Stark shift of 2-acetylpyridine at 3 kV/cm

Treat 2-acetylpyridine (SMILES CC(=O)c1ccccn1), with the dihedral O–C–C–N near 180°, as a rigid rotor with principal axes a, b and c, ignoring nuclear spin and any torsion or inversion (whose tunnelling can average away a component of a real dipole). Its calculated dipole (B3LYP/def2-SVPD) is 3.15 D along the a axis and 0.81 D along the b axis. With no angular momentum about the field, a state is a function of the field's direction n = (x, y, z) in the frame (a, b, c). In GHz, with its rounded rotational constants, a coupling of 0.5034 per D·kV/cm and L = −i n×∇ on the unit sphere,

H = 3.73 L_x² + 1.26 L_y² + 0.948 L_z² − 4.76x − 1.22y.

Bound its lowest eigenvalue E, and how well 3 kV/cm orients the dipole. All claims are about this model, not about experiment.

Bounds, including derived ones and any figure marked "at least", are rounded outwards (lower ones down, upper ones up), and the field term's minimum is rounded down. Gaps and percentages come from the printed bounds.

The field term alone gives E ≥ −4.91386. To use the kinetic energy, take Barta's bound E ≥ min Hψ/ψ with ψ = exp(k·n). The linear part of this local energy is (2.208k_x − 4.76)x + (4.678k_y − 1.22)y, when k_z = 0, and the rest is −3.73(n×k)_x² − 1.26(n×k)_y² − 0.948(n×k)_z². Cancelling the linear part, with k ≈ (2.16, 0.261, 0), proves E ≥ −6.11, worse than before. The better choice k = (1.1, 0.18, 0) has

Hψ/ψ ≈ −2.3312x − 0.378y − 0.0307x² + 0.3754xy − 1.1471y² − 1.6455z².

Add 1.646(x² + y² + z² − 1), which is zero, and complete the squares:

1.615(x + 0.1162y − 0.7216)² + 0.4771(y − 0.1122)² + 0.000548z² − 2.4931.

Done in exact fractions, this gives E ≥ −2.494.

From above, k = (1.4, 0.2, 0) has |⟨n⟩| = coth 2|k| − 1/(2|k|) = 0.653458, with |k| = 1.41421, and energy (0.653458/1.41421)(1.104·1.4² + 2.339·0.2² − 4.76·1.4 − 1.22·0.2). Hence E ≤ −2.148.

For a convergent ladder, keep the spherical harmonics up to J, and within the rest replace the field term by its minimum, about −4.91386. That lowers H and leaves only shell J + 1 coupled; higher shells lie above 0.948(J + 2)(J + 3) − 4.91386. At J = 0 the coupled levels solve E = −4.76²/[3(−2.706 − E)] − 1.22²/[3(−0.236 − E)], the rest of shell 1 lies at 0.076, and the bound is the least of all these.

J | lower | Ritz (upper) | gap/|E| | time
0 | −4.5 | 0 | 208% | 5 ms
1 | −2.47 | −1.90 | 26% | 5 ms
2 | −2.171 | −2.152 | 0.88% | 6 ms
3 | −2.16467 | −2.16441 | 0.012% | 7 ms
4 | −2.1646200 | −2.1646183 | 7.9×10⁻⁵% | 9 ms
5 | −2.1646198 | −2.1646197 | 4.6×10⁻⁶% | 10 ms

So the exponentials miss E by 15% from below and 0.77% from above, and the ladder passes them at J = 1 and J = 2. Second-order perturbation theory, −(4.76²/2.208 + 1.22²/4.678)/3 = −3.53, is too low by at least 1.3. Harmonic libration about the field, with quanta 3.052 and 3.725, gives half their sum less 4.91386, or −1.525, too high by at least 0.63. Taken alone, the dipole along a gives [−2.1053, −2.1052] and the dipole along b gives [−0.10448, −0.10447]; their sum is too low by at least 0.045.

E is concave in the field, and its slope against the relative field is −√(4.76² + 1.22²)⟨cos⟩, for the angle between dipole and field. At 2.97 and 3.03 kV/cm it is at least −2.132676 and −2.196654, against at most −2.164619 midway. So (−2.132676 + 2.164619)/0.01 ≤ √(4.76² + 1.22²)⟨cos⟩ ≤ (−2.164619 + 2.196654)/0.01, and for 2-acetylpyridine ⟨cos⟩ lies in [0.6500, 0.6520]. The last Ritz state has ⟨n⟩ = (0.647, 0.097, 0), uncertified, for a dipole along (0.969, 0.248, 0). The next eigenvalue of this H, 2.208 above E without a field, lies in [2.693044, 2.693045] by the last row's matrices, which is 4.85766 to 4.85767 above it.

Gaps and ratios use the printed bounds unless stated. Intermediate decimals and uncertified values are each rounded from full precision. The comparisons with E use the table's best bounds, which are tighter than the worked exponentials'.